The terms of spin 2 of h⁸ with Coulomb repulsion on a sphere: a test of Hund's first rule by pair counting

Eight electrons occupy the 22 states of one l = 5 shell, without spin–orbit coupling. With n_λ the number of pairs of orbital angular momentum λ,
H = 100 n₀ + 24 n₁ + 26 n₂ + n₃ + 4 n₄ − 11 n₅ − 5 n₆ − 16 n₇ − 5 n₈ − 14 n₉ + 21 n₁₀,
scaled and rounded from Coulomb repulsion on a sphere's surface, less its monopole part. Bound E, the lowest of the 1,198 terms of spin 2, and compare it with the term that Hund's rules pick.

Bounds are rounded outwards (lower ones down, upper ones up), the certificate's collected terms down, and the distance to Hund's term up. Gaps and percentages come from the printed numbers.

Hund's term ⁹Q occurs once and contains the determinant with m = 5, 4, 3, 2, 1, 0, −1, −2 up. That has n₁ = 15/11, n₃ = 35/11, n₅ = 5, n₇ ≈ 7.52 and n₉ ≈ 10.93, so, from the unrounded numbers, E(⁹Q) ≈ −292.503. Likewise m = 5, 4, 3, 2, 1, 0 up and m = 5, 4 down is a ⁵(L = 24) state with n₁ = 3/11, n₃ ≈ 1.04, n₄ ≈ 0.126, n₅ = 109/39, n₆ ≈ 0.858, n₇ ≈ 5.64, n₈ ≈ 2.24, n₉ ≈ 11.25 and n₁₀ ≈ 3.77, so, from the unrounded numbers, E ≤ −206.6.

Minimizing ⟨H⟩ over mean n_λ ≥ 0, under conditions that every state obeys, bounds E from below. Of the 28 pairs, spin 2 makes Y = n₁ + n₃ + n₅ + n₇ + n₉ = S(S + 1)/2 + 3·8·6/8 = 21 triplets. So E ≥ −371.0, at n₆ = 7 and n₇ = 21. The squares of the charge and spin multipoles of rank k ≤ 10 can't be negative: G_k = 8 + 2 Σ R_k n_λ ≥ 0 and G′_k = 24 + 2 (Σ_(λ odd) − 3 Σ_(λ even)) R_k n_λ ≥ 0, with the 6j symbol R_k = 11(−1)^λ{5 5 λ; 5 5 k}. With v particles unpaired (the seniority), the quasi-spin Casimir gives n₀ = (8 − v)(16 − v)/44. The levels divide into 24 with v = 4, 254 with v = 6 and 920 with v = 8, so n₀ ≤ 12/11.

Each step imposes the violated condition that raises the bound most. Bounds come from the unrounded minima.
1. G₂ = 8 + (390 n₀ + 351 n₁ + 277 n₂ + 176 n₃ + 60 n₄ − 55 n₅ − 149 n₆ − 198 n₇ − 174 n₈ − 45 n₉ + 225 n₁₀)/195 is −18.7 there. Imposing G₂ ≥ 0 gives E ≥ −310.6, at n₄ ≈ 2.05, n₆ ≈ 4.95 and n₉ = 21. In its place, G₆ (which was −8.8) would give −362.4, G₇ (which was −2.0) would give −364.8 and G′₇ (which was −6.6) would give no gain.
2. G₄ = 8 + (234 n₀ + 156 n₁ + 36 n₂ − 69 n₃ − 107 n₄ − 60 n₅ + 36 n₆ + 96 n₇ + 36 n₈ − 108 n₉ + 36 n₁₀)/117 is −11.7 there. Imposing G₄ ≥ 0 gives E ≥ −263.5, at n₃ ≈ 4.95, n₆ = 7, n₇ ≈ 4.35 and n₉ ≈ 11.70. In its place, G₃ (which was −6.4) would give −298.6, G₅ (which was −6.8) would give −306.4 and G′₃ (which was −10) would give −308.1.
3. G₆ = 8 + (13260 n₀ + 3978 n₁ − 5066 n₂ − 5032 n₃ + 2040 n₄ + 5015 n₅ − 1271 n₆ − 4878 n₇ + 4614 n₈ − 1665 n₉ + 225 n₁₀)/6630 is −3.24 there. Imposing G₆ ≥ 0 gives E ≥ −258.3, at n₃ ≈ 4.66, n₅ = 25/9, n₆ = 7, n₇ ≈ 3.75 and n₉ ≈ 9.81. In its place, G′₃ (which was −2.7) would give −262.6.
Now all 21 hold. For a certificate, subtract the conditions with rounded multipliers, collect terms, and give all 28 pairs the lowest coefficient:
H ≥ H − 12.5 G₂ − 4.93 G₄ − 1.61 G₆ + 9.51 (Y − 21)
≥ −352.030 + 61.920 n₀ + 3.470 n₁ + 7.956 n₂ + 3.357 n₃ + 4.167 n₄ + 3.346 n₅ + 3.343 n₆ + 3.341 n₇ + 3.516 n₈ + 3.349 n₉ + 5.005 n₁₀
≥ −352.030 + 28·3.341 ≥ −258.5. The unrounded certificate, which isn't printed, proves the stronger −258.3.

The best S = 2 vector in 1,424 determinants, with n_λ ≈ 0.02, 0.77, 0.20, 1.76, 0.64, 3.21, 1.62, 5.49, 2.70, 9.77, 1.82, gives E ≤ −212.8. Its excess of 45.7 over −258.5 comes from the certificate's terms (multiplier times value in the unrounded state), led by 4.93·3.25 for G₄ (35%), 12.5·1.22 for G₂ (33%), 1.61·4.79 for G₆ (17%), 1.664·1.82 for n₁₀ (7%) and 58.579·0.0247 for n₀ (3%). The linear program (4 ms) leaves a gap of 57% of 79.8, that vector's distance to ⁹Q. For O cubic in the fermion operators, O†O + OO† ≥ 0 has no three-body part. These T1 and T2 conditions (0.2 s) raise the bound to −235.3 (gap 28%).
So 57.2 ≤ E − E(⁹Q) ≤ 79.8, with the lower bound from the run with T1 and T2, whose own certificate isn't printed. The terms of spin 2 obey Hund's first rule, as is proved from step 2 on.

Lower and upper bounds on the lowest term of each spin, measured from ⁹Q:
S | how many | linear program | + T1, T2 | at most
4 | 13 | −32.4 | −20.9 | −1.1
3 | 213 | 5.6 | 23.3 | 43.9
2 | 1,198 | 34.2 | 57.2 | 79.8
1 | 2,612 | 53.4 | 79.9 | 105.1
0 | 1,638 | 63.0 | 95.3 | 117.7
The ground state has S = 4, and a change of spin costs at least 24.4.